Certified bond orders and spin densities of an open chain of 9 sites in the Hubbard model

The nine sites have one orbital each, and the eight bonds are 1–2–…–9. The Hamiltonian is H = −t Σ hᵢⱼ + U Σ nᵢ↑nᵢ↓, where hᵢⱼ = Σσ (c†ᵢσ cⱼσ + h.c.) hops along a bond. Here t = 1 and U = 1, so energies are in units of t.

Consider the lowest state of this finite lattice model with five electrons and total spin S = Sᶻ = 1/2, or the equal mixture if there are several. We bound its expectation values of 12 local operators X, such as h₂₃, Sᶻ₅, n₁↑n₁↓ and S₂·S₃. A bond's order is ⟨hᵢⱼ⟩/2.

Bounds are rounded outwards (lower ones down, upper ones up, after a tiny safety margin that can shift even round values). Ratios and percentages come from the printed numbers.

The one-electron levels are ±1.902, ±1.618, ±1.176, ±0.618 and 0, so five free electrons leave an open shell, with one in the orbital at −1.176. Site by site, the frontier orbital is (0.36, 0.43, 0.14, −0.26, −0.45, −0.26, 0.14, 0.43, 0.36) at −1.176. A Lanczos vector of spin 1/2 over 3024 determinants shows that the lowest doublet has ⟨H⟩ ≤ −7.6119, against −7.5271 for the best determinant found, a correlation energy of 0.0848. So that doublet's ⟨X⟩ lies between the least and greatest values over all moments that obey its ceiling on ⟨H⟩, make ⟨A†B⟩ a positive semidefinite matrix, and have ⟨A†Z⟩ = 0 for Z = Σnᵢ − 5 and the total Sᶻ − 1/2 and S⁺. They are also invariant under the symmetry (1↔9, 2↔8, 3↔7, 4↔6). A and B run over 1, cᵢσ, nᵢ, nᵢ↑nᵢ↓, cᵢ↑cᵢ↓ and the spins Sᵢ and the families below, together with adjoints, spin-rotated images and i ↔ j.

level | added | moments | ⟨H⟩ ≥ | room under the ceiling | room/correlation energy | seconds for all X
1 | nᵢ↓cᵢ↑ on the 9 sites | 375 | −7.7423 | 0.1304 | 154% | 3.2
2 | Sᶻᵢcⱼ↑ + S⁻ᵢcⱼ↓ on the 8 bonds | 723 | −7.6518 | 0.0399 | 47% | 12
3 | Sᶻᵢcₖ↑ + S⁻ᵢcₖ↓ on the 7 pairs i, k two bonds apart; c†ⱼ↓cᵢ↑cᵢ↓ on the 8 bonds | 1863 | −7.6341 | 0.0222 | 26% | 100
4 | stationarity conditions, ⟨[H, A†B]⟩ = 0, true of any eigenstate, for A and B of the form cᵢ↑ or nᵢ↓cᵢ↑ | 1951 | −7.6288 | 0.0169 | 20% | 110

Each end of each interval on ⟨X⟩ has its own verified certificate.

X | free electrons | level 1 | level 2 | level 3 | level 4 | symmetry-averaged trial state
h₁₂ | 0.900 | [0.66, 1.23] | [0.78, 1.10] | [0.825, 1.062] | [0.919, 0.972] | 0.946
h₂₃ | 1.222 | [0.82, 1.39] | [0.98, 1.30] | [1.034, 1.264] | [1.105, 1.187] | 1.161
h₃₄ | 0.990 | [0.66, 1.25] | [0.80, 1.14] | [0.852, 1.099] | [0.937, 1.003] | 0.974
h₄₅ | 0.996 | [0.69, 1.24] | [0.82, 1.14] | [0.863, 1.099] | [0.931, 1.024] | 0.982
h₂₃ − h₁₂ | 0.322 | [−0.28, 0.61] | [−0.04, 0.45] | [0.029, 0.386] | [0.159, 0.240] | 0.215
Sᶻ₁ | 0.065 | [−0.05, 0.19] | [0.012, 0.144] | [0.0292, 0.1276] | [0.0640, 0.0915] | 0.0801
Sᶻ₃ | 0.010 | [−0.12, 0.14] | [−0.071, 0.074] | [−0.0554, 0.0528] | [−0.0151, 0.0132] | −0.0058
Sᶻ₅ | 0.100 | [−0.10, 0.26] | [−0.008, 0.192] | [0.023, 0.172] | [0.076, 0.125] | 0.105
n₁↑n₁↓ | 0.019 | [−0.001, 0.072] | [0.000, 0.036] | [0.0024, 0.0294] | [0.0063, 0.0177] | 0.0144
n₂↑n₂↓ | 0.108 | [−0.001, 0.143] | [0.033, 0.117] | [0.0458, 0.1081] | [0.0597, 0.0858] | 0.0791
S₁·S₂ | −0.067 | [−0.40, 0.40] | [−0.120, −0.020] | [−0.107, −0.037] | [−0.093, −0.053] | −0.074
S₂·S₃ | −0.139 | [−0.46, 0.46] | [−0.213, −0.085] | [−0.191, −0.107] | [−0.176, −0.128] | −0.150

Level 3 proves that ⟨h₂₃⟩ > ⟨h₁₂⟩. No level proves that the interaction lowers ⟨S₂·S₃⟩ or that the spin density on site 3 is negative, as in the trial state. Subtracting level 4's intervals of h₂₃ and h₁₂ would give [0.133, 0.268], 1.67 times as wide as bounding the difference itself. Stationarity narrows the intervals by 43% for S₁·S₂ up to 78% for h₁₂.

A worse trial state raises the ceiling. At level 3 the interval for h₁₂ then grows like this:

ceiling raised by | room | interval | width/√room
0 | 0.0222 | [0.825, 1.062] | 1.6
0.02 | 0.0422 | [0.779, 1.106] | 1.6
0.07 | 0.0922 | [0.698, 1.183] | 1.6
0.3 | 0.3222 | [0.470, 1.390] | 1.6

From the first row to the third, the width goes as the room to the power 0.50, near the ½ expected if the least energy at fixed ⟨X⟩ is quadratic in ⟨X⟩.